Bottom of the lowest band, from local energies, in a rectangular lattice with plane group p2mm

A particle in the infinite continuum has H = −∇² + V, where

V = −0.6 C₁ + C₂
C₁ = cos x
C₂ = cos x cos y

The coordinates are the phases bᵢ·r of the cell's reciprocal basis, so ∇² = ∂x² + 2∂y², with energies in units of ħ²b₁²/2m. Reciprocal vectors G = (h, j) have integer entries, and |G|² = h² + 2j². Bound the least energy E₀, which is measured from V's mean.

Bounds are rounded outwards (lower ones down, upper ones up). Percentages come from the printed numbers.

Term by term, V ≥ v = −(0.6×1 + 1×1) = −1.6. To improve on E₀ ≥ −1.6, write H = (∇ + ∇S)†·(∇ + ∇S) + ε, with S real and periodic. Here ε = V + ∇²S − |∇S|² is the local energy of exp(−S). The first term is nonnegative and annihilates exp(−S), so min ε ≤ E₀ ≤ max ε (Barta).

Build S from C₁ and C₂. Each symmetrized wave C below has −∇²C = tC, so its coefficient in ∇Cᵢ·∇Cⱼ is that in CᵢCⱼ times (tᵢ + tⱼ − t)/2.

wave | t | size at most
C₁ | 1 | 1
C₂ | 3 | 1
C₃ = cos y | 2 | 1
C₄ = cos 2x | 4 | 1
C₅ = cos 2x cos y | 6 | 1
C₆ = cos 2y | 8 | 1
C₇ = cos 2x cos 2y | 12 | 1

C₁² = 1/2 + (1/2) C₄, so |∇C₁|² = 1/2 − (1/2) C₄
C₁C₂ = (1/2) C₃ + (1/2) C₅, so ∇C₁·∇C₂ = (1/2) C₃ − (1/2) C₅
C₂² = 1/4 + (1/4) C₄ + (1/4) C₆ + (1/4) C₇, so |∇C₂|² = 3/4 + (1/4) C₄ − (1/4) C₆ − (3/4) C₇

For S = s₁C₁ + s₂C₂, ε has mean −0.5 s₁² − 0.75 s₂², and its terms include C₁ times −0.6 − s₁ and C₂ times 1 − 3 s₂.

The coefficients −0.6 and 1/3 would make ∇²S cancel V. Tuned for a term-by-term estimate, S = −0.24 C₁ + 0.33 C₂ gives
ε = −0.110475 − 0.36 C₁ + 0.01 C₂ + 0.0792 C₃ + 0.001575 C₄ − 0.0792 C₅ + 0.027225 C₆ + 0.081675 C₇.
The waves add up to at most 0.6389 in size, so E₀ ≥ −0.750.

Tuned for the true minimum, S = −0.32 C₁ + 0.3 C₂ gives
ε = −0.1187 − 0.28 C₁ + 0.1 C₂ + 0.096 C₃ + 0.0287 C₄ − 0.096 C₅ + 0.0225 C₆ + 0.0675 C₇.
At (0, π/2), ε ≈ −0.460, and subdivision proves −0.479 ≤ ε ≤ 0.39 everywhere.

Since min ε is concave in S, it can be maximized numerically, and then proved by subdivision. The listed waves join S in order of their terms' sizes in the last ε above. The shortfall is measured from the upper end of −0.260957 ≤ E₀ ≤ −0.260956, which Ritz's method and a Schur complement give in 508 fully symmetric functions (the ground state is positive, so it has that symmetry).

waves in S | rounded coefficients of C₁, C₂ | E₀ ≥ | relative shortfall | time
C₁ and C₂ | −0.32, 0.31 | −0.477 | 83% | 22 ms
+ C₃, C₅ | −0.51, 0.29 | −0.345 | 32% | 18 ms
+ C₄, C₆, C₇ | −0.52, 0.29 | −0.302 | 16% | 31 ms
+ 7 more from the previous row's ε | −0.58, 0.30 | −0.2676 | 2.5% | 84 ms
+ 14 more from the previous row's ε | −0.59, 0.31 | −0.26151 | 0.21% | 0.4 s

Add one wave to C₁ and C₂ and optimize again. C₃ with a rounded coefficient of 0.11 gives E₀ ≥ −0.375 (removing 47% of the shortfall), C₄ with 0.032 gives −0.451 (12%), C₅ with −0.034 gives −0.398 (37%), C₆ with −0.0099 gives −0.461 (7.4%) and C₇ with 0.0089 gives −0.409 (31%).

Second-order perturbation theory gives −0.6²×(1/2)/1 − 1²×(1/4)/3 ≈ −0.26333, which is provably too low, by about 0.91% of |E₀|.